Bounds on ground-state correlations in the spinless t–V model on the stub chain at n = 2/9

Spinless fermions move on an infinite one-dimensional lattice with sites A, B and C in each cell. Each cell's bonds, with the far end's cell offset in brackets, are of two types:
  α (backbone): A–B, B–A(1), with t = 1
  β (stubs): A–C, with t = 2
Coordination numbers are 3 for A, 2 for B, and 1 for C.

  H = Σ_bonds [−t T_ij + V n_i n_j],

with T_ij = c†_i c_j + h.c. and n_i = c†_i c_i. Here V = 0.5. There are n = 2/9 fermions per site, or 2/3 per cell, and e is the ground-state energy per site. What can be proved about ⟨n(A0) n(C0)⟩ and ⟨n(A0)⟩ and about other local means, in any ground state averaged over the translations and point symmetries of H? Sites are named by position, so B1 is site B of cell 1.

Bounds and proved ranges are rounded outwards (lower ends down, upper ends up). Percentages and ratios come from the printed numbers.

The state's expectation values (moments) have the given density, and obey four more kinds of constraint. Minimizing and maximizing a mean over all symmetric moments that do so is a semidefinite program, whose dual certifies the range.

Positivity: ⟨O†O⟩ ≥ 0 for every O on one bond, and for all linear combinations of the following. Operators are taken from windows: those of radius 0 to 8, counted in bonds, around the sites A0 B0 C0 A1 B1 C1 hold 6, 8, 11, 14, …, 26 and 29 sites. The largest supplies c_i. That of radius 6 supplies n_i; c†_i c_j; c_i c_j; ñ_i c_j. Here a pair i, j is a bond; ñ_i = n_i − ½. Adjoints are included. These involve 551 moments and give e ≥ −0.57715.

Energy: a ground state lies below every trial state. Uncorrelated sites, filled at random, have energy 2/81. A Hartree–Fock state with about equal densities on equivalent sites gives e ≤ −0.57481. Matrix-product states of bond dimension 16 and 40 give e ≤ −0.57510 and −0.57513. So the moments' energy is held below −0.57513.

Stationarity: ⟨[H, O]⟩ = 0 for every number-conserving O. A search among O of low degree gave 25 independent equations with no new moments, raising the bound to −0.57668. Examples follow.
O = c†_i c_j − h.c., with i = B1, j = A1, gives after merging equivalent terms
  −2⟨n(A1)⟩ + 2⟨n(B1)⟩ + 2⟨T(B1,C1)⟩ − ⟨T(A1,A2)⟩ + ⟨T(B0,B1)⟩ − 0.5⟨n(C1) T(A1,B1)⟩ + 0.5⟨n(A1) T(B1,A2)⟩ − 0.5⟨n(B0) T(A1,B1)⟩ = 0.
From the best trial state's unrounded means these terms are about −0.666, 0.257, 0.531, −0.276, 0.134, −0.001, 0.031 and −0.010, which cancel to three decimals. Without stationarity, the moments found at the lowest and highest ⟨n(A0) n(C0)⟩ make it 0.002 and −0.02.
O = c†_i c_j − h.c., with i = C0, j = A0, gives after merging equivalent terms
  −4⟨n(A0)⟩ + 4⟨n(C0)⟩ + 2⟨T(B0,C0)⟩ − ⟨n(B0) T(A0,C0)⟩ = 0.
From the best trial state's unrounded means these terms are about −1.33, 0.82, 0.53 and −0.02, which cancel to two decimals.

Stability: the state is a ground state of H − μN for some chemical potential μ, so ⟨O†[H − μN, O]⟩ ≥ 0. This is imposed for linear combinations of one-site operators from the window of radius 6. Since μ is unknown, they have to conserve N. For Hermitian O it is the sum rule ⟨[O, [H, O]]⟩ ≥ 0:
  O = n(A0) gives 2⟨T(A0,B0)⟩ + 2⟨T(A0,C0)⟩ ≥ 0.

The table has the proved ranges as constraints are added, and then as some are weakened again.
constraints | ⟨n(A0) n(C0)⟩ | ⟨n(A0)⟩ | seconds
single bonds and energy | 0.0000 to 0.0338 | 0.1988 to 0.4678 | <0.1
positivity and energy | 0.0000 to 0.0028 | 0.3050 to 0.3611 | 3
+ stationarity | 0.0000 to 0.0015 | 0.3320 to 0.3342 | 2
+ stability | 0.0000 to 0.0015 | 0.3320 to 0.3342 | 3
no energy ceiling | 0.0000 to 0.2693 | 0.0000 to 0.3511 | 2
no energy ceiling and no stability | 0.0000 to 0.2694 | 0.0000 to 0.3511 | 2
For ⟨n(A0)⟩, stationarity narrows the range by 96%. With no ceiling it is 160 times as wide.

With all constraints, the proved ranges are these, beside uncertified values.
mean | bonds apart | proved range | best trial state | mean field
⟨n(A0)⟩ | 0 | 0.3320 to 0.3342 | 0.3332 | 0.3333
⟨n(B0)⟩ | 0 | 0.1273 to 0.1333 | 0.1284 | 0.1278
⟨n(C0)⟩ | 0 | 0.2010 to 0.2060 | 0.2051 | 0.2056
⟨T(A0,B0)⟩ | 1 | 0.3453 to 0.3509 | 0.3469 | 0.3465
⟨T(A0,C0)⟩ | 1 | 0.5151 to 0.5224 | 0.5213 | 0.5221
⟨T(B0,B1)⟩ | 2 | 0.124 to 0.138 | 0.134 | 0.134
⟨T(B0,C0)⟩ | 2 | 0.2628 to 0.2684 | 0.2657 | 0.2657
⟨T(A0,A1)⟩ | 2 | 0.262 to 0.282 | 0.276 | 0.276
⟨n(A0) n(C0)⟩ | 1 | 0.0000 to 0.0015 | 0.0003 | 0.0004
⟨n(A0) n(B0)⟩ | 1 | 0.0046 to 0.0134 | 0.0108 | 0.0126
⟨n(B0) n(B1)⟩ | 2 | 0.000 to 0.027 | 0.012 | 0.012
⟨n(A0) n(A1)⟩ | 2 | 0.055 to 0.119 | 0.092 | 0.092
⟨n(B0) n(C0)⟩ | 2 | 0.000 to 0.015 | 0.008 | 0.009

The ranges prove, for instance, ⟨n(A0)⟩ > ⟨n(B0)⟩, ⟨n(A0)⟩ > ⟨n(C0)⟩, ⟨n(C0)⟩ > ⟨n(B0)⟩ and ⟨T(A0,C0)⟩ > ⟨T(A0,B0)⟩. They exclude none of the mean-field values. The energy itself is known to 0.26% of the 0.59982 gained over the uncorrelated sites: −0.57668 ≤ e ≤ −0.57513.